Replacing the long-range repulsion in a C₁₂H₁₂ non-Kekulé diradical with one hexagon by a short-range lower bound

The molecule is C₁₂H₁₂, with the SMILES [CH2]C([CH2])=C(C=C)c1ccccc1. Its 12 carbons, numbered in that order, have one π orbital each, and the 12 bonds are 1–2–3, 4–5–6, 7–8–9–10–11–12, 2–4, 4–7 and 7–12. The Hamiltonian is H = −t Σ hᵢⱼ + U Σ nᵢ↑nᵢ↓ + Σ Vᵢⱼ(nᵢ − 1)(nⱼ − 1), where hᵢⱼ = Σσ (c†ᵢσ cⱼσ + h.c.) hops along a bond. Here t = 2.4 eV and U = 11.13 eV. The geometry is idealized as flat, with bonds of 1.4 Å, regular rings, radial bonds from the rings and 120° angles in the chains; 1–2–4–5, 7–4–5–6 and 2–4–7–8 are trans. The last sum has each pair of atoms once. At r Å apart, Vᵢⱼ is the Mataga–Nishimoto form U/(1 + Ur/14.4) rounded to 0.01 eV, which at the shortest distances gives 5.35 eV at 1.40 Å, 3.87 eV at 2.425 Å and 3.52 eV at 2.80 Å.

E₀ is the lowest energy of this finite Pariser–Parr–Pople model with 12 π electrons. How much of the repulsion can a short-range model keep, while staying below it as an operator?

Bounds are rounded outwards (lower ones down, upper ones up), and the uniform repulsion W is rounded down. Errors come from the printed numbers.

Up to one-body terms the repulsion is ½Σᵢⱼ Vᵢⱼnᵢnⱼ, with Vᵢᵢ = U. Some of its rows are:
atom 1: 11.13, 5.35, 3.87, 3.87, 2.88, 2.62, 3.52, 2.62, 2.27, 2.34, 2.88, 3.87
atom 2: 5.35, 11.13, 5.35, 5.35, 3.87, 3.52, 3.87, 2.88, 2.34, 2.27, 2.62, 3.52
atom 3: 3.87, 5.35, 11.13, 3.87, 3.52, 3.87, 2.88, 2.34, 1.95, 1.87, 2.09, 2.62
atom 4: 3.87, 5.35, 3.87, 11.13, 5.35, 3.87, 5.35, 3.87, 2.88, 2.62, 2.88, 3.87
atom 5: 2.88, 3.87, 3.52, 5.35, 11.13, 5.35, 3.87, 3.52, 2.62, 2.27, 2.34, 2.88
atom 6: 2.62, 3.52, 3.87, 3.87, 5.35, 11.13, 2.88, 2.62, 2.09, 1.87, 1.95, 2.34

Put xᵢ = nᵢ − 1, so that Σxᵢ = 0; all eigenvalues below are on such neutral vectors. If V − W is positive semidefinite on them, dropping ½x·(V − W)x can only lower the energy. This is Onsager's argument, and it leaves the repulsion W and a one-body potential. The simpler model's ground state, tried in the full H, also gives an upper bound. A uniform on-site W can be as large as V's least eigenvalue, 4.494 eV, whose charge pattern is (0.07, −0.31, 0.08, 0.48, −0.24, 0.07, −0.52, 0.32, −0.22, 0.20, −0.22, 0.30). With W = 4.49 eV, the dropped term's mean in H's numerical ground state is spread over V's eigenvectors as follows.

eigenvalue v | ⟨x²⟩ along it | ½(v − 4.49)⟨x²⟩
4.494 | 0.5797 | 0.001
4.756 | 0.5444 | 0.072
5.184 | 0.4511 | 0.157
5.329 | 0.4524 | 0.190
5.464 | 0.4501 | 0.219
6.695 | 0.2934 | 0.323
6.805 | 0.1938 | 0.224
8.544 | 0.1602 | 0.325
9.377 | 0.2003 | 0.489
10.962 | 0.1004 | 0.325
16.512 | 0.0386 | 0.232

A small semidefinite program then chooses, for each of three ranges, a W that is positive semidefinite on neutral vectors and makes that mean nearly least, and V − W ⪰ 0 is checked exactly after rounding. The longest-ranged W is not shown. The table has each entry where some W isn't 0.

atom or pair | V | W on-site | W up to one bond
1 | 11.13 | 6.59 | 6.56
2 | 11.13 | 4.00 | 6.14
3 | 11.13 | 6.41 | 6.32
4 | 11.13 | 4.58 | 5.89
5 | 11.13 | 4.64 | 6.86
6 | 11.13 | 5.63 | 7.06
7 | 11.13 | 3.98 | 6.23
8 | 11.13 | 4.66 | 6.46
9 | 11.13 | 4.73 | 7.10
10 | 11.13 | 4.52 | 6.87
11 | 11.13 | 4.79 | 6.98
12 | 11.13 | 4.63 | 6.17
1–2 | 5.35 | 0 | 0.99
2–3 | 5.35 | 0 | 0.93
2–4 | 5.35 | 0 | 0.76
4–5 | 5.35 | 0 | 0.80
4–7 | 5.35 | 0 | 0.85
5–6 | 5.35 | 0 | 1.63
7–8 | 5.35 | 0 | 1.10
7–12 | 5.35 | 0 | 1.13
8–9 | 5.35 | 0 | 1.49
9–10 | 5.35 | 0 | 1.49
10–11 | 5.35 | 0 | 1.50
11–12 | 5.35 | 0 | 1.32

Each interacting model's energy is certified by Barta's inequality in Lieb's cone of spin-reflection-positive states, in about 13 s. The best determinant found, with Sᶻ = 1, gives −19.359 eV, which is 2.168 eV above the last row's upper bound. Errors are measured from that bound, as shares of this correlation energy.

W | largest eigenvalue of V − W | dropped term's mean in H's state | Σ⟨nᵢ↑nᵢ↓⟩ in the simpler model | E₀ ≥ | E₀ ≤ | lower bound's error
none (Hartree) | 16.51 | 10.336 | degenerate | −35.164 | – | 629%
uniform on-site | 12.02 | 2.557 | 2.01 | −24.409 | −21.149 | 133%
on-site | 11.60 | 2.098 | 1.94 | −23.872 | −21.241 | 108%
up to one bond | 7.73 | 0.903 | 1.83 | −22.479 | −21.473 | 44%
up to two bonds | 5.89 | 0.455 | 1.78 | −22.004 | −21.503 | 22%
all of V | 0.00 | 0.000 | 1.73 | −21.528 | −21.527 | –

Cutting V off in the fluctuations x, while keeping the one-body potential, isn't safe. Taking U alone or U and the bonds' Vᵢⱼ as W leaves least eigenvalues of −6.64 and −8.74 eV in V − W, and gives energies of about −14.650 and −21.778 eV, the first of which is above E₀.